The hyperfine ground state of an organic radical with 17 nuclei

A spin 1/2, S₁, has H = Σ A S₁·I (model values, MHz) with 4 × ²H (I = 1, A = 15), 6 × ²H (I = 1, A = 2), 6 × ²H (I = 1, A = −30) and 1 × ¹³C (I = 1/2, A = −50). Bound the lowest energy E₀.

Bounds are rounded outwards (lower ones down, upper ones up), term by term in the sums for δ. Errors come from the printed bounds.

E₀ is at least the sum of the minima of H's parts, and for spins a ≤ b a dot product lies between −a(b+1) and ab. Nucleus by nucleus, E₀ ≥ −4×15×(1/2)×(1 + 1) − 6×2×(1/2)×(1 + 1) − 6×30×(1/2)×1 − 50×(1/2)×(1/2) = −174.5.

Call the groups' total spins S₂ to S₅. A star of bonds has no sign problem, so by Perron–Frobenius the ground state has each at its largest size, K = 4×1 = 4 for S₂, 6×1 = 6 for S₃, 6×1 = 6 for S₄ and 1/2 for S₅. Lieb–Mattis gives its total spin, S = |4 + 6 − 6 − 1/2 − 1/2| = 3. The collinear state gives E₀ ≤ −(1/2)×(15×4 + 2×6 + 30×6 + 50×1/2) = −138.5, and group by group E₀ ≥ −15×(1/2)×(4 + 1) − 2×(1/2)×(6 + 1) − 30×(1/2)×6 − 50×(1/2)×(1/2) = −147.

Slice the couplings into nested layers, each with one coupling to a sum of spins S(…):
  13 S₁·S₂ ≥ −13×(1/2)×(4 + 1) = −32.5
  2 S₁·S(2,3) ≥ −2×(1/2)×(10 + 1) = −11
  −30 S₁·S₄ ≥ −30×(1/2)×6 = −90
  −50 S₁·S₅ ≥ −50×(1/2)×(1/2) = −12.5
So E₀ ≥ −146.

The negative couplings give at least −102.5, and the positive ones can be treated better. For spin 1/2 and A > 0 the ground state has every group up and the central spin down, mixed with single flip-flops. Its energy is −ΣAK/2 − δ, where the secular equation reads δ = Σ A²K/(2ΣAK + 2δ − A). Here 2ΣAK = 144 and A²K = 15²×4 = 900, 2²×6 = 24. The right side falls with δ, so upper and lower bounds alternate, starting from half the largest A:
  δ ≤ 7.5 gives δ ≥ 900/144 + 24/157 ≥ 6.25 + 0.152 = 6.402
  δ ≥ 6.402 gives δ ≤ 900/141.804 + 24/154.804 ≤ 6.347 + 0.156 = 6.503
  δ ≤ 6.503 gives δ ≥ 900/142.006 + 24/155.006 ≥ 6.3377 + 0.1548 = 6.4925
  δ ≥ 6.4925 gives δ ≤ 900/141.985 + 24/154.985 ≤ 6.3387 + 0.1549 = 6.4936
So E₀ ≥ −102.5 − (144/4 + 6.4936) = −144.9936.

From above, couple spins of sizes a and b to c (a ⊗ b → c), step by step. In a coupled state Sᵢ acts as gᵢS(X) (projection theorem), with g = 1 at first. Joining X to Y adds the energy G times the product S(X)·S(Y), where G = Σ A gᵢgⱼ over the bonds between them:
  Align S(1,4,5) to 7: g = 1/14 for spin 1/2 and 6/7 for spin 6, inner bonds −30×3 − 50×0.25 = −102.5.
  S(1,4,5) with S₂, 7 ⊗ 4 → 3: product (12 − 56 − 20)/2 = −32, G = 15×(1/14) = 15/14, energy −240/7; g scales by (56 − 32)/12 = 2 and −1.
  S(1,2,4,5) with S₃, 3 ⊗ 6 → 3: product (12 − 12 − 42)/2 = −21, G = 2×(1/7) = 2/7, energy −6.
So E₀ ≤ −102.5 − 240/7 − 6 = −1999/14, with S = 3.

Diagonalizing 350 states certifies −143.383 ≤ E₀ ≤ −143.382 MHz. Measured from the upper end, and relative to the 4.882 that it gains below the collinear state, the errors are 637% for nuclei, 74% for groups, 54% for layers, 33% for δ and 12% for the coupled state. At total Sᶻ = 3, ⟨Sᶻ⟩ ≈ −0.343 for S₁, 2.739 for S₂, 5.212 for S₃, −4.257 for S₄ and −0.351 for S₅.